NH⁷⁺ at a bond length of 2.5, lowest δ state: bounding the mean of (2z² − x² − y²)/2 from both sides by a moment bootstrap

An electron moves around two fixed nuclei on the z axis: A, of charge 7, at z = −1.25, and B, of charge 1, at z = 1.25. Its distances are a from A and b from B. E is the lowest level with angular momentum 2 about the z axis. In atomic units, without the constant Coulomb energy between A and B,
  H = −∇²/2 + V, with V = −7/a − 1/b.
Take it as known from a trial state that E ≤ −3.08427. The trial state's other means are not bounds, however. The task is to bound the mean of (2z² − x² − y²)/2 in the exact state, without a basis set.

Use the prolate spheroidal coordinates λ = 2(a + b)/5 and μ = 2(a − b)/5, and let p = λ² − μ², so that λ ≥ 1, −1 ≤ μ ≤ 1 and V = 24μ/(5p) − 32λ/(5p). The lowest state is unique and has no nodes beyond those that its symmetry forces, so it is χ times a function of λ and μ, where χ = (x + iy)². As ∇²χ = 0, ∇²(χf) = χΔf, where Δf = ∇²f + 2∇χ·∇f/χ. Then
  |∇λ|² = 16(λ² − 1)/(25p), |∇μ|² = 16(1 − μ²)/(25p), ∇λ·∇μ = 0, Δλ = 96λ/(25p), Δμ = −96μ/(25p).
The quantity to bound is the mean of O = 25/32 − 25λ²/32 − 25μ²/32 + 75λ²μ²/32. In the trial state, which comes from a large variational calculation, this mean is about 0.73 (computed).

Let ψ be the lowest state, ⟨X⟩ the mean of X with weight |ψ|², and g = ∇ ln(ψ/χ). For any function f, ⟨f(H − E)⟩ = 0, which after integrating by parts reads
  ⟨f|g|²/2 + f(V − E) − Δf/4⟩ = 0.
For any vector field Y, integrating by parts gives
  ⟨Y·g + div Y/2⟩ = 0,
where div includes the weight |χ|², so that div(h∇v) = ∇h·∇v + hΔv. Here Y and ∇f must stay bounded near the charges, have no jumps, and grow at most like a power, so that no boundary term is left. The bootstrap keeps a few of these identities, forgets that they come from a wave function, and allows any probability distribution of the configuration and of g that satisfies them. The bound is the most extreme mean of any allowed distribution. An identity that this distribution already satisfies can't improve it alone. One that it violates may not either, if other distributions tie with it. To prove a bound, add the identities with multipliers, so that f and Y become sums. Completing the square in g gives
  ⟨f(V − E) − Δf/4 + div Y/2 − |Y|²/(2f)⟩ ≤ 0, provided that f ≥ 0.
As f ≥ 0, this stays true with E raised to −3.08427. Call the function in these brackets U. Then if O + U ≥ C everywhere, ⟨O⟩ ≥ C, and if O − U ≤ C everywhere, ⟨O⟩ ≤ C. “Proved” means that this was verified rigorously for all configurations by Bernstein subdivision. Proved bounds are rounded outwards. Limits are for ε → 0⁺, and a vanishing probability can still add to a mean that is large there. The distributions are rounded, so they meet even the kept identities only to within about 3% of their terms.

Each round scans a list of 26 simple identities for single additions, taking each f with its matching Y. It also looks for groups, by adding all the identities up to some degree and, if they gain, dropping the least useful in turn. It sets aside additions that gain too little, are numerically doubtful, or would bring more than 6 new identities or 14 in all. Of the rest it keeps the one with the largest estimate of ln(old gap/new gap)/(n + 1), even if another has a better bound. Here n is the number of identities added, and the gap is to the trial state's mean of O. Any other additions shown are picked afterwards, and only if their bounds are worse and don't nearly tie. The tests on the distributions also come afterwards, and play no part in the choice.

First the lower bound. Start with (1) and (2):
  (1) f = 1: ⟨|g|²⟩/2 + 24⟨μ/p⟩/5 − 32⟨λ/p⟩/5 − E = 0.
  (2) Y = ∇λ: ⟨∇λ·g⟩ + 48⟨λ/p⟩/25 = 0.
No bound is found with these alone, so the search first adds (3) and (4):
  (3) f = λ³: ⟨λ³|g|²⟩/2 + 24⟨λ/p⟩/25 − 96⟨λ³/p⟩/25 − 32⟨λ⁴/p⟩/5 + 24⟨λ³μ/p⟩/5 − E⟨λ³⟩ = 0.
  (4) Y = λ³∇λ: ⟨λ³∇λ·g⟩ + 72⟨λ⁴/p⟩/25 − 24⟨λ²/p⟩/25 = 0.
With f = 0.27λ³ − 0.27 and Y = (0.7λ³ − 0.04)∇λ, ⟨O⟩ ≥ −1.26 is proved.

Round 1. Some of the candidate identities:
  (5) Y = λ∇λ: ⟨λ∇λ·g⟩ + 56⟨λ²/p⟩/25 − 8⟨1/p⟩/25 = 0.
  (6) f = λ: ⟨λ|g|²⟩/2 − 24⟨λ/p⟩/25 − 32⟨λ²/p⟩/5 + 24⟨λμ/p⟩/5 − E⟨λ⟩ = 0.
  (7) Y = μ∇μ: ⟨μ∇μ·g⟩ + 8⟨1/p⟩/25 − 56⟨μ²/p⟩/25 = 0.
  (8) f = μ: ⟨μ|g|²⟩/2 + 24⟨μ/p⟩/25 − 32⟨λμ/p⟩/5 + 24⟨μ²/p⟩/5 − E⟨μ⟩ = 0.
  (9) Y = μ∇λ: ⟨μ∇λ·g⟩ + 48⟨λμ/p⟩/25 = 0.
  (10) Y = ∇μ: ⟨∇μ·g⟩ − 48⟨μ/p⟩/25 = 0.
Adding identities to those kept so far would give (computed):
  (5): ⟨O⟩ ≥ −1.18
  (5) and (6): ⟨O⟩ ≥ −1.03
  (7): ⟨O⟩ ≥ −0.79
  (8) and (9): ⟨O⟩ ≥ −1.13
  (7) and (10): ⟨O⟩ ≥ −0.04
  (10): ⟨O⟩ ≥ −0.90
Keep (7) and (10). With f = 8.3 + 0.324λ³ and Y = (25.7 + λ³)∇λ + (22 − 3μ)∇μ, ⟨O⟩ ≥ −0.07 is proved.
The allowed distribution with the smallest ⟨O⟩ is about this one (computed), which no wave function has:
  probability 0.871 at λ = 1.57, μ = −0.54 (1.3 from A), with g = −3.1∇λ − 2.47∇μ
  probability 0.089 at λ = 2.84, μ = −0.16 (3.4 from A), with g = −3.09∇λ − 1.43∇μ
  probability 0.04 at λ = 1.44, μ = −1 (on the axis, 0.55 from A), with g = −3.1∇λ − 2.7∇μ
  probability 0.073ε³ at λ = 1/ε + 1, μ = 1 (far away, on the axis, on the side of B), with g = −3.09∇λ
  probability 0.039ε at λ = 1 + ε, μ = 1 (at B), with g = −3.1∇λ − 2.2∇μ

Round 2. Some of the candidate identities, tested on this distribution with E = −3.08427:
  (5) as above.
    Here the left side is −2.38 + 2.63 − 0.15 ≈ 0.10.
  (11) f = λμ: ⟨λμ|g|²⟩/2 + 24⟨λμ²/p⟩/5 − 32⟨λ²μ/p⟩/5 − E⟨λμ⟩ = 0.
    Here the left side is −2.29 + 1.24 + 3.88 − 2.58 ≈ 0.25.
  (12) Y = λμ∇λ: ⟨λμ∇λ·g⟩ + 56⟨λ²μ/p⟩/25 − 8⟨μ/p⟩/25 = 0.
    Here the left side is 1.17 − 1.36 + 0.08 ≈ −0.11.
  (13) Y = λμ²∇λ: ⟨λμ²∇λ·g⟩ + 56⟨λ²μ²/p⟩/25 − 8⟨μ²/p⟩/25 = 0.
    Here the left side is −0.659 + 0.867 − 0.056 ≈ 0.152.
  (8) as above.
    Here the left side is −1.44 − 0.23 + 2.43 + 0.83 − 1.62 ≈ −0.03.
  (9) as above.
    Here the left side is 0.733 − 0.728 ≈ 0.005.
Adding identities to those kept so far would give (computed):
  (5): ⟨O⟩ ≥ 0.02
  (11) and (12): ⟨O⟩ ≥ 0.20
  (13): ⟨O⟩ ≥ 0.36
  (8) and (9): no gain (meaning under about 1% of what is left to gain)
Keep (13). With f = 18.24 + 0.093λ³ and Y = (53.3 + 0.2λ³ + 4λμ²)∇λ + (46 − 4μ)∇μ, ⟨O⟩ ≥ 0.34 is proved.
The allowed distribution with the smallest ⟨O⟩ is about this one (computed), which no wave function has:
  probability 0.67 at λ = 1.46, μ = −0.55 (1.1 from A), with g = −3.01∇λ − 2.6∇μ
  probability 0.19 at λ = 2.5, μ = −0.2 (2.9 from A), with g = −2.89∇λ − 2.38∇μ
  probability 0.14 at λ = 1.92, μ = −1 (on the axis, 1.2 from A), with g = −3.3∇λ − 2.65∇μ
  probability 0.023ε at λ = 1 + ε, μ = 1 (at B), with g = −3.14∇λ − 2.29∇μ

Round 3. Some of the candidate identities, tested on this distribution with E = −3.08427:
  (8) as above.
    Here the left side is −1.55 − 0.24 + 2.55 + 0.84 − 1.69 ≈ −0.09.
  (9) as above.
    Here the left side is 0.794 − 0.764 ≈ 0.030.
  (14) Y = μ³∇λ: ⟨μ³∇λ·g⟩ + 48⟨λμ³/p⟩/25 = 0.
    Here the left side is 0.431 − 0.342 ≈ 0.089.
  (6) as above.
    Here the left side is 4.70 − 0.69 − 7.52 − 1.91 + 5.31 ≈ −0.11.
  (5) as above.
    Here the left side is −2.48 + 2.63 − 0.15 ≈ 0.00.
  (15) f = μ³: ⟨μ³|g|²⟩/2 − 24⟨μ/p⟩/25 + 96⟨μ³/p⟩/25 − 32⟨λμ³/p⟩/5 + 24⟨μ⁴/p⟩/5 − E⟨μ³⟩ = 0.
    Here the left side is −0.78 + 0.24 − 0.39 + 1.14 + 0.47 − 0.78 ≈ −0.10.
Adding identities to those kept so far would give (computed):
  (8) and (9): ⟨O⟩ ≥ 0.38
  (5) and (6): ⟨O⟩ ≥ 0.37
  (14) and (15): ⟨O⟩ ≥ 0.54
Keep (14) and (15). Leaving one of them out would give, for example (computed):
  (14) alone: ⟨O⟩ ≥ 0.42
  (15) alone: ⟨O⟩ ≥ 0.37
With f = 18.605 + 0.158λ³ + 0.9μ³ and Y = (54.55 + 0.45λ³ + 4.4λμ² + 4μ³)∇λ + (49 − 2.05μ)∇μ, ⟨O⟩ ≥ 0.529 is proved.
The allowed distribution with the smallest ⟨O⟩ is about this one (computed), which no wave function has:
  probability 0.628 at λ = 1.59, μ = −0.64 (1.2 from A), with g = −3.06∇λ − 2.65∇μ
  probability 0.22 at λ = 1.72, μ = −0.22 (1.9 from A), with g = −2.95∇λ − 2.55∇μ
  probability 0.056 at λ = 2.18, μ = −1 (on the axis, 1.5 from A), with g = −3.35∇λ − 2.64∇μ
  probability 0.038 at λ = 1.37, μ = 0.14 (1.5 from B), with g = −2.94∇λ − 2.56∇μ
  probability 0.028 at λ = 3.6, μ = −0.1 (4.4 from A), with g = −2.91∇λ − 1.89∇μ
  probability 0.019 at λ = 1, μ = −0.78 (between A and B, 0.28 from A), with g = −3.04∇λ − 2.76∇μ
  probability 0.011 at λ = 2, μ = 1 (on the axis, 1.3 from B), with g = −3.42∇λ − 2.26∇μ

Round 4. Some of the candidate identities, tested on this distribution with E = −3.08427:
  (9) as above.
    Here the left side is 0.725 − 0.749 ≈ −0.024.
  (6) as above.
    Here the left side is 4.70 − 0.70 − 7.51 − 1.87 + 5.22 ≈ −0.16.
  (5) as above.
    Here the left side is −2.42 + 2.63 − 0.15 ≈ 0.06.
  (8) as above.
    Here the left side is −1.43 − 0.24 + 2.50 + 0.83 − 1.57 ≈ 0.09.
  (16) Y = μ²∇λ: ⟨μ²∇λ·g⟩ + 48⟨λμ²/p⟩/25 = 0.
    Here the left side is −0.522 + 0.517 ≈ −0.005.
  (17) Y = μ²∇μ: ⟨μ²∇μ·g⟩ + 16⟨μ/p⟩/25 − 64⟨μ³/p⟩/25 = 0.
    Here the left side is −0.148 − 0.162 + 0.289 ≈ −0.021.
Adding identities to those kept so far would give (computed):
  (9): ⟨O⟩ ≥ 0.538
  (5) and (6): ⟨O⟩ ≥ 0.541
  (16): no gain
  (8) and (17): ⟨O⟩ ≥ 0.573
Keep (8) and (17). Leaving one of them out would give, for example (computed):
  (8) alone: ⟨O⟩ ≥ 0.539
  (17) alone: ⟨O⟩ ≥ 0.549
With f = 30.949 + 0.6μ + 0.0565λ³ + μ³ and Y = (90.23 + 0.113λ³ + 5.06λμ² + 5μ³)∇λ + (81 − 4.2μ − 2μ²)∇μ, ⟨O⟩ ≥ 0.565 is proved.

Now the upper bound. Start with (1) and (2).
No bound is found with these alone, so the search first adds (18) and (19):
  (18) f = λ²: ⟨λ²|g|²⟩/2 + 8⟨1/p⟩/25 − 56⟨λ²/p⟩/25 − 32⟨λ³/p⟩/5 + 24⟨λ²μ/p⟩/5 − E⟨λ²⟩ = 0.
  (19) Y = λ²∇λ: ⟨λ²∇λ·g⟩ + 64⟨λ³/p⟩/25 − 16⟨λ/p⟩/25 = 0.
With f = 0.9λ² − 0.898 and Y = (1.3λ² − 0.2)∇λ, ⟨O⟩ ≤ 11.6 is proved.

Round 1. Some of the candidate identities:
  (20) Y = λ²μ∇μ: ⟨λ²μ∇μ·g⟩ + 8⟨λ²/p⟩/25 − 56⟨λ²μ²/p⟩/25 = 0.
Adding identities to those kept so far would give (computed):
  (20): ⟨O⟩ ≤ 3.0
  (10): ⟨O⟩ ≤ 9.9
  (7): ⟨O⟩ ≤ 5.2
Keep (20). With f = λ² − 0.4 and Y = (2 + 2λ²)∇λ − 4.5λ²μ∇μ, ⟨O⟩ ≤ 3.1 is proved.

Round 2. Some of the candidate identities:
  (21) Y = λ∇μ: ⟨λ∇μ·g⟩ − 48⟨λμ/p⟩/25 = 0.
  (22) f = λμ²: ⟨λμ²|g|²⟩/2 − 8⟨λ/p⟩/25 + 32⟨λμ²/p⟩/25 − 32⟨λ²μ²/p⟩/5 + 24⟨λμ³/p⟩/5 − E⟨λμ²⟩ = 0.
Adding identities to those kept so far would give (computed):
  (21): ⟨O⟩ ≤ 2.36
  (13) and (22): ⟨O⟩ ≤ 2.04
  (10): ⟨O⟩ ≤ 2.58
Keep (13) and (22). Leaving one of them out would give, for example (computed):
  (22) alone: ⟨O⟩ ≤ 2.61
  (13) alone: ⟨O⟩ ≤ 2.99
With f = −0.2 + 0.67λ² + 2.2λμ² and Y = (2.3 + λ² + 7λμ²)∇λ − 5.3λ²μ∇μ, ⟨O⟩ ≤ 2.07 is proved.
The allowed distribution with the largest ⟨O⟩ is about this one (computed), which no wave function has:
  probability 0.866 at λ = 1.53, μ = −0.54 (1.2 from A), with g = −3.3∇λ − 2.85∇μ
  probability 0.13 at λ = 1.77, μ = −1 (on the axis, 0.96 from A), with g = −3.08∇λ − 2.87∇μ
  probability 0.004 at λ = 8, μ = −1 (on the axis, 8.8 from A), with g = −2.03∇λ − 5.63∇μ
  probability 0.49ε² at λ = 1/ε + 1, μ = 1 (far away, on the axis, on the side of B), with g = −1.5∇λ + 7.91∇μ

Round 3. Some of the candidate identities, tested on this distribution with E = −3.08427:
  (10) as above.
    Here the left side is −0.546 + 0.555 ≈ 0.009.
  (8) as above.
    Here the left side is −1.89 − 0.28 + 2.93 + 0.88 − 1.86 ≈ −0.22.
  (9) as above.
    Here the left side is 0.908 − 0.878 ≈ 0.030.
  (7) as above.
    Here the left side is 0.295 + 0.155 − 0.413 ≈ 0.037.
  (6) as above.
    Here the left side is 4.95 − 0.72 − 7.58 − 2.20 + 4.89 ≈ −0.66.
  (21) as above.
    Here the left side is −0.835 + 0.878 ≈ 0.043.
  (5) as above.
    Here the left side is −2.33 + 2.65 − 0.15 ≈ 0.17.
Adding identities to those kept so far would give (computed):
  (6), (7), (8), (9) and (10): ⟨O⟩ ≤ 0.93
  (8) and (9): ⟨O⟩ ≤ 1.96
  (10): ⟨O⟩ ≤ 2.02
  (21): ⟨O⟩ ≤ 1.91
  (5): ⟨O⟩ ≤ 1.77
Keep (6), (7), (8), (9) and (10). Leaving one of them out would give, for example (computed):
  (7), (8), (9) and (10) alone: ⟨O⟩ ≤ 1.76
  (6), (8), (9) and (10) alone: ⟨O⟩ ≤ 1.16
With f = 33.36 − 2.6λ − 14.5μ + 1.096λ² + 0.8λμ² and Y = (95.43 − 42μ + 2.2λ² − 3.2λμ²)∇λ + (81 − 50μ − 0.4λ²μ)∇μ, ⟨O⟩ ≤ 0.94 is proved.
One more round was tried, but did not end in a better proved bound.

Together, 0.565 ≤ ⟨O⟩ ≤ 0.94.